Delsarte–Yudin and Cohn–Woo three-point bounds for 37 axes on ℝP⁵ with the long-range repulsion −√r

N = 37 undirected axes in ℝ⁶ act as classical particles. Two at an angle θ have the distance r = sin θ. The energy E sums −√r over all 666 pairs, and E₀ is its minimum.

Bounds are rounded outwards (lower ones down, upper ones up). The percentages that pairs and triples leave or close come from the printed bounds, and shares of the slack are rounded so that they add up.

With t = cos²θ, a pair has f(t) = −(1 − t)^(1/4). The zonal polynomials of ℝP⁵ are P₁ = (6t − 1)/5, P₂ = (80t² − 48t + 3)/35, P₃ = (112t³ − 120t² + 30t − 1)/21, P₄ = (2304t⁴ − 3584t³ + 1680t² − 240t + 5)/165, … By the addition theorem, each structure factor S_k = 1 + (2/37) Σ_pairs P_k(t) is a sum of squares. For h = Σ c_k P_k,
E = 684.5 c₀ − 18.5 h(1) + Σ_pairs (f − h) + 18.5 Σ_(k≥1) c_k S_k,
so E₀ ≥ 684.5 c₀ − 18.5 h(1) if h ≤ f and c₁, c₂, … ≥ 0.

Where should h touch f? The uniform moments are ⟨t^j⟩ = 1/6, 1/16, 1/32, … If S₁ to S_m vanished, a particle's 36 partners would have Σ t^j = 37⟨t^j⟩ − 1 = 31/6, 21/16, 5/32, … up to j = m. Rule m, the Gauss or Radau quadrature for these sums, puts w partners at each root t of a polynomial. As f's derivatives are nonnegative, its Hermite interpolant there is an h ≤ f. Each has c_k ≥ 0, and proves E₀ ≥ 18.5 Σ w f. The last column is the rule's own 1 + Σ w P_(m+1)(t), which no real configuration can make negative. All entries are calculated from the unrounded t and w.
m | polynomial | t (w) | f(t) | lower bound | S_(m+1)
1 | 216t − 31 | 0.144 (36) | −0.9620 | −640.70 | −1.3
2 | t(248t − 63) | 0 (15.66), 0.254 (20.34) | −1.000, −0.9294 | −639.4175 | 0.94
At m = 3, 1280t² + 72t − 57 has a root outside (0, 1). Rule 2 has S₄ = 1.9, S₅ = 0.099, S₆ = 1.4, S₇ = 0.99, S₈ = 0.89, and nothing negative up to k = 14, so by duality those degrees add nothing.

For an explicit h of degree 2, round the nodes to 0, 0.25, 0.25 (doubled where h is tangent). Calculated unrounded and shown to 7 decimals, f's divided differences are
order 0: −1, −0.9306049, −0.9306049
order 1: 0.2775806, 0.3102016
order 2: 0.1304842
h = −1 + 0.2775806t + 0.1304842t(t − 0.25)
= −1 + 0.2449595t + 0.1304842t²
= −0.9510182 + 0.269375 P₁ + 0.0570868 P₂.
Here f − h = t(t − 0.25)² f⁽³⁾(ξ)/6 ≥ 0, h(1) = −0.624556 and E₀ ≥ −639.418.

Could real particles follow rule 2? Call its shells A, B. The polynomials ℓ_a = Σ ℓ_ak P_k that are 1 on shell a and 0 on the others are 0.3439 − 3.2804 P₁, 0.6561 + 3.2804 P₁. Sums of their products would be uniform averages, so a pair in shell c, at t, would carry 37 Σ ℓ_ak ℓ_bk P_k(t)/n_k − ℓ_a(1)δ_bc − ℓ_b(1)δ_ac triangles with the other sides a and b, where n_k = 1, 20 counts harmonics. The table uses the unrounded t and ℓ.
ab on c | Gram determinant (best signs) | count
AA on A | 1 | 6.268
AB on A | 0.746 | 8.394
BB on A | 0.492 | 11.945
AA on B | 0.746 | 6.463
AB on B | 0.492 | 9.198
BB on B | 0.494 | 10.141
The counts aren't all integers.

For three distinct particles x, y, z let u = x·y, v = x·z, p = y·z − uv and q = (1 − u²)(1 − v²). The zonal polynomials of the azimuths about x become Q₀ = 1, Q₁ = p, Q₂ = (5p² − q)/4, Q₃ = (7p³ − 3pq)/4, Q₄ = (21p⁴ − 14p²q + q²)/8, Q₅ = (33p⁵ − 30p³q + 5pq²)/8, … Averaged over triples, for i, j of the parity of k, M_k[i, j] = 35⟨u^i v^j Q_k⟩ + ⟨u^(i+j) (1 − u²)^k⟩ is positive semidefinite, by the same addition theorem, and the Gram determinant requires q ≥ p². A semidefinite program adds this up to total degree D, and interval arithmetic verifies its bound (D = 24 lost precision and is left out).
D | moments | nearest shells t (w) with w > 0.06, uncertified | lower bound | seconds
8 | 14 | 0 (15.7), 0.25 (20.3) | no gain | 0.2
12 | 33 | 0 (15.5), 0.07 (0.3), 0.25 (20.1) | −639.4159 | 0.6
16 | 63 | 0.0003 (15.4), 0.08 (0.6), 0.26 (20) | −639.4139 | 1.5
20 | 107 | 0.0007 (15.6), 0.16 (1), 0.26 (19.4), 0.35 (0.1) | −639.4132 | 6.9

The best of 1000 numerical descents has, numerically, 3 kinds of site (20 + 16 + 1). Its pairs lie at t = 0 (×250), 0.007 (×40), 0.211 (×80), 1/4 (×120), 0.270 (×160), 0.324 (×16), where f = −1.000, −0.9983, −0.9426, −0.9306, −0.9242, −0.9068 (at the unrounded t). Its verified energy gives −639.4132 ≤ E₀ ≤ −639.3887. Random positions average −632.175, so the correlation energy (the amount that the upper bound saves) is 7.214. Pairs alone leave 0.40% of the correlation energy. Triples close 0% of that at D = 8, 5.6% at D = 12, 12.5% at D = 16 and 14.9% at D = 20, leaving 0.34%.

At D = 16 the gain over pairs (uncertified) falls to 86% without q ≥ p², 46% without M₁, under 1% without M₂, 47% without M₃, 80% without M₄ and 70% without M₅. It stays above 95% without M₀. These tests don't cover the other constraints. At D = 20, S₁ to S₄ are 0, 0.00011, 0.96, 1.9 in the relaxed optimum (where 0 means under 10⁻⁴) and 7.5×10⁻⁶, 0.019, 0.94, 1.8 in the trial. On the trial, the certificate's slack comes from M₂ (51%), M₃ (25%), M₅ (11%) and smaller terms (13%). No pair's slack can exceed the gap, so interval bounds on it show that a ground state has every r ≥ 0.19.